E⊗e Jahn–Teller model with spin–orbit splitting: which of two sectors lies lower

A doublet (σz = ±1, σ₊ = σ₋† = |↑⟩⟨↓|) couples to the two circular components a and b of an untruncated vibration. In units of a's quantum,
H = a†a + b†b + 0.25σz + 0.4(aσ₊ + a†σ₋) + 0.4(b†σ₊ + bσ₋).
E₁ is the lowest energy among the states that H connects to |0,0,↓⟩ (no quanta in a, none in b), and E₂ the same for |1,0,↑⟩. Enclose E₂ − E₁.

Bounds, which may include a small safety margin, are rounded outwards (lower ones down, upper ones up), and pivots are rounded down. Gaps come from the printed numbers.

First sector. aσ₊ annihilates |0,0,↓⟩, and b†σ₊ and a†σ₋ alternately generate |0,0,↓⟩, |0,1,↑⟩, |1,1,↓⟩, |1,2,↑⟩, |2,2,↓⟩, …. In this chain d(n) = ⟨n|H|n⟩ and β(n) = ⟨n−1|H|n⟩², counting sites from 0.
|j,j,↓⟩: d(2j) = j + j − 0.25 = 2j − 0.25, β(2j) = 0.16j.
|j,j+1,↑⟩: d(2j+1) = j + (j+1) + 0.25 = 2j + 1.25, β(2j+1) = 0.16(j+1).
Thus d = −0.25, 1.25, 1.75, 3.25, 3.75, 5.25, 5.75, 7.25, … and β = 0, 0.16, 0.16, 0.32, 0.32, 0.48, 0.48, 0.64, ….

Second sector. bσ₋ annihilates |1,0,↑⟩, and a†σ₋ and b†σ₊ alternately generate |1,0,↑⟩, |2,0,↓⟩, |2,1,↑⟩, |3,1,↓⟩, |3,2,↑⟩, ….
|j+1,j,↑⟩: d(2j) = (j+1) + j + 0.25 = 2j + 1.25, β(2j) = 0.16j.
|j+2,j,↓⟩: d(2j+1) = (j+2) + j − 0.25 = 2j + 1.75, β(2j+1) = 0.16(j+2).
Thus d = 1.25, 1.75, 3.25, 3.75, 5.25, 5.75, 7.25, 7.75, … and β = 0, 0.32, 0.16, 0.48, 0.32, 0.64, 0.48, 0.8, ….

In the first sector, ψ = (20, −5, 1) has Σψ² = 426 and Σdψ² = −100 + 31.25 + 1.75 = −67, and the links subtract 2(100√0.16 + 5√0.16) ≥ 84, so ⟨H⟩ ≤ (−67 − 84)/426 ≤ −0.354. For any weight q > 0, a link can lower the energy by at most qψ(n)² + (β/q)ψ(n−1)², by a completed square. So H ≥ diag R, with R(n) = d(n) − q(n) − β(n+1)/q(n+1) and q(0) = 0. In the second sector, q(2j) = 1.6j and q(2j+1) = 0.8(j+2) give
R(2j) = 2j + 1.25 − 1.6j − 0.2 = 0.4j + 1.05,
R(2j+1) = 2j + 1.75 − 0.8(j+2) − 0.1 = 1.2j + 0.05.
Beyond site 3, R(n) ≥ R(4) = 1.85 ≥ x = 0.858, so there the pivots of H − x, eliminated inwards by p(n) = d(n) − x − β(n+1)/p(n+1), are at least q(n). From q(4) = 3.2, rounding down:
p(3): 2.892 − 0.32/3.2 → 2.792
p(2): 2.392 − 0.48/2.792 → 2.22
p(1): 0.892 − 0.16/2.22 → 0.819
p(0): 0.392 − 0.32/0.819 → 0.001
All are positive, so E₂ ≥ 0.858 > −0.354 ≥ E₁.

Conversely, for E₂, ψ = (50, −35, 6, −1) has Σψ² = 3762 and Σdψ² = 3125 + 2143.75 + 117 + 3.75 = 5389.5, and the links subtract 2(1750√0.32 + 210√0.16 + 6√0.48) ≥ 2156.2, so ⟨H⟩ ≤ (5389.5 − 2156.2)/3762 ≤ 0.86. For E₁, q(2j) = 1.6j and q(2j+1) = 1.6(j+1) give
R(2j) = 2j − 0.25 − 1.6j − 0.1 = 0.4j − 0.35,
R(2j+1) = 2j + 1.25 − 1.6(j+1) − 0.1 = 0.4j − 0.45.
Beyond site 3, R(n) ≥ R(5) = 0.35 ≥ x = −0.356, and from q(4) = 3.2:
p(3): 3.606 − 0.32/3.2 → 3.506
p(2): 2.106 − 0.32/3.506 → 2.014
p(1): 1.606 − 0.16/2.014 → 1.526
p(0): 0.106 − 0.16/1.526 → 0.001
Hence 1.212 ≤ E₂ − E₁ ≤ 0.86 + 0.356 = 1.216.

With more digits, and the two gaps' sum relative to the splitting of about 1.21:
last site kept | E₁ | E₂ | both gaps/splitting | decided | time
1 | [−0.3563, −0.3499] | [0.849, 0.882] | 0.033 | yes | 6 ms
2 | [−0.35492, −0.35466] | [0.8588, 0.8609] | 0.0020 | yes | 5 ms
3 | [−0.3548886, −0.3548821] | [0.859153, 0.859216] | 5.7e-5 | yes | 6 ms
So 1.214035 ≤ E₂ − E₁ ≤ 1.214105 from the last row, against 1.5 without the coupling. The last row's upper states have ⟨a†a⟩ ≈ 0.00259, ⟨b†b⟩ ≈ 0.0668 and ⟨σz⟩ ≈ −0.872, against ⟨a†a⟩ ≈ 1.33, ⟨b†b⟩ ≈ 0.0109 and ⟨σz⟩ ≈ 0.360 (uncertified).

With the couplings scaled by λ:
λ | E₂ − E₁
0.25 | [1.46, 1.47]
0.5 | [1.39, 1.40]
0.75 | [1.30, 1.31]
1 | [1.21, 1.22]
1.25 | [1.12, 1.13]
1.5 | [1.03, 1.04]
2 | [0.883, 0.884]